Exactly solvable pieces for the spin-1/2 Heisenberg model on a modulated body-centred cubic lattice, J = (1, 2/3, 1/3)

Spins 1/2 sit on an infinite body-centred cubic lattice with a periodic pattern of couplings. Its 3D cell has two sites (A1, A2), and A2(1,1,0) is A2 shifted by (1,1,0) cells. Each cell's eight bonds form three symmetry classes:
class 1, J₁ = 1: A1–A2, A1–A2(1,1,0) (making chains)
class 2, J₂ = 2/3: A1–A2(0,0,1), A1–A2(1,1,1) (making chains)
class 3, J₃ = 1/3: A1–A1(1,0,0), A1–A1(0,1,0), A2–A2(1,0,0), A2–A2(0,1,0) (making sheets)
H = Σ J Sᵢ·Sⱼ counts each bond once, with ħ = 1. Bound the ground-state energy per site, e.

Decimal bounds are rounded outwards (lower ones down, upper ones up). Gaps and percentages come from the printed numbers.

Let cₖ be the mean of ⟨S·S⟩ over class k. The classes have 1, 1 and 2 bonds per site, so e = c₁ + (2/3)c₂ + (2/3)c₃. An operator inequality on a small piece, averaged over its symmetry copies, constrains c₁, c₂ and c₃ in any state. Minimizing e under such constraints gives a lower bound. A piece's sites are numbered as listed, and a sum of spins shares its letter with its quantum number.

Single bonds allow −3/4 ≤ c₁, c₂, c₃ ≤ 1/4, so e ≥ −7/4, with the optimum c = (−3/4, −3/4, −3/4).

Stars.
(a) On the four-arm star {A1, A2, A2(0,0,1), A2(1,1,0), A2(1,1,1)}, K = S₂+S₃+S₄+S₅ and T = S₁+K give S₁·K = (1/2)T(T+1) − (1/2)K(K+1) − 3/8, with minimum −3/2 at (K, T) = (2, 3/2) (next −1 at (1, 1/2), then 0 at (0, 1/2)). Its bonds 1–2, 1–4 (class 1) and 1–3, 1–5 (class 2) give 2c₁ + 2c₂ ≥ −3/2, which the last optimum's −3 violates.
(b) On the six-arm star {A1, A2, A1(1,0,0), A1(−1,0,0), A1(0,1,0), A1(0,−1,0), A2(1,1,0)}, K = S₂+…+S₇ and T = S₁+K give S₁·K = (1/2)T(T+1) − (1/2)K(K+1) − 3/8, with minimum −2 at (K, T) = (3, 5/2) (next −3/2 at (2, 3/2), then −1 at (1, 1/2)). Its bonds 1–2, 1–7 (class 1) and 1–3, 1–4, 1–5, 1–6 (class 3) give 2c₁ + 4c₃ ≥ −2, which the last optimum's −9/2 violates.
By (a) and (b), e = (1/3)(2c₁ + 2c₂) + (1/6)(2c₁ + 4c₃) ≥ −1/2 − 1/3 = −5/6, now at c = (−1/2, −1/4, −1/4).

Complete multipartite pieces.
(c) On the square {A1, A1(0,0,1), A2(0,0,1), A2(1,1,1)} (opposite corners first), K = S₁+S₂, L = S₃+S₄ and T = K+L give K·L = (1/2)T(T+1) − (1/2)L(L+1) − (1/2)K(K+1), with minimum −2 at (K, L, T) = (1, 1, 0) (next −1 at (1, 1, 1)). Its bonds 2–3, 2–4 (class 1) and 1–3, 1–4 (class 2) give 2c₁ + 2c₂ ≥ −2, which the last optimum's −3/2 satisfies.
They gain nothing, as c = (−1/2, −1/4, −1/4) still satisfies all 8 inequalities kept for these pieces. The others aren't listed here.

Trial states give upper bounds.
Put A2 down and A1 up, reversing with each step along the first or second axis. Then 2 of 2, 2 of 2 and 4 of 4 bonds are antiparallel, so c = (−1/4, −1/4, −1/4) and e ≤ −7/12 < −0.5833.
On each antiparallel bond of class 1 or 2, with i up and j down, now apply exp(−2iθ SˣᵢSʸⱼ), and write s = sin θ, u = cos θ. These gates commute, and a partner of spin S shortens a site's mean spin by u^(2S). Summing 2S over a site's partners gives m = 4. With g = uᵐ⁻¹, a gated bond's ⟨S·S⟩ is multiplied by gᵢgⱼ + s(gᵢ + gⱼ), and any other's by u^(2S) for each partner that its ends don't share:
  c₁ = −(1/4)u⁶ − (1/2)su³
  c₂ = −(1/4)u⁶ − (1/2)su³
  c₃ = −(1/4)u⁸
At s = 0.2, c ≈ (−0.31524, −0.31524, −0.21234) and e ≤ −0.6669.

Each row keeps the pieces above it, except in the last column. Gaps run from the exact fractions above to the −0.6669 of the gated state, relative to its magnitude.
pieces added | inequalities kept for these pieces (the strongest for each left side) | e ≥ | gap | e ≥ from these and single bonds
single bonds | 6 | −1.7500 | 162% | −1.7500
stars | 18 | −0.8334 | 25% | −0.8334
complete multipartite pieces | 8 | −0.8334 | 25% | −1.0000
The last column also rests on:
  2c₁ + 2c₂ + 2c₃ ≥ −5/2, from equal weights on the complete bipartite graph of 2 + 3 sites {A1, A1(1,1,0), A1(1,0,0), A2(1,1,0), A2(1,1,1)}
  4c₁ + 4c₃ ≥ −3, from equal weights on the complete bipartite graph of 2 + 4 sites {A1, A2(1,0,0), A2, A1(1,0,0), A1(0,−1,0), A2(1,1,0)}
  for complete multipartite pieces, e = (1/6)(2c₁ + 2c₂) + (1/6)(2c₁ + 2c₂ + 2c₃) + (1/12)(4c₁ + 4c₃) ≥ −1/3 − 5/12 − 1/4 = −1
Of the inequalities kept in all rows together, 21 aren't printed above, as no bound in the table needs them.

So −0.8334 ≤ e ≤ −0.6669. The gated state leaves slack 0.2390 in (a) and 0.5202 in (b). Multiplied by 1/3 and 1/6, that is 48% and 52% of the gap of 0.1665. With e ≤ −0.6669, single bonds and the lettered inequalities force −0.625 ≤ c₃ ≤ 0.125.

Varying J₃ alone also uses:
  2c₁ + c₂ ≥ −5/4, from equal weights on the three-arm star {A1, A2, A2(0,0,1), A2(1,1,0)}
  4c₃ ≥ −3/2, from equal weights on the four-arm star {A1, A1(1,0,0), A1(−1,0,0), A1(0,1,0), A1(0,−1,0)}
  2c₁ + 2c₂ + 4c₃ ≥ −5/2, from equal weights on the eight-arm star {A1, A2, A1(1,0,0), A1(−1,0,0), A1(0,1,0), A1(0,−1,0), A2(0,0,1), A2(1,1,0), A2(1,1,1)}
The bound is then a broken line:
J₃ | optimal c | e ≥
0 to 1 | (−1/2, −1/4, −1/4) | −2/3 − (1/2)J₃
1 to 2 | (−1/4, −1/4, −3/8) | −5/12 − (3/4)J₃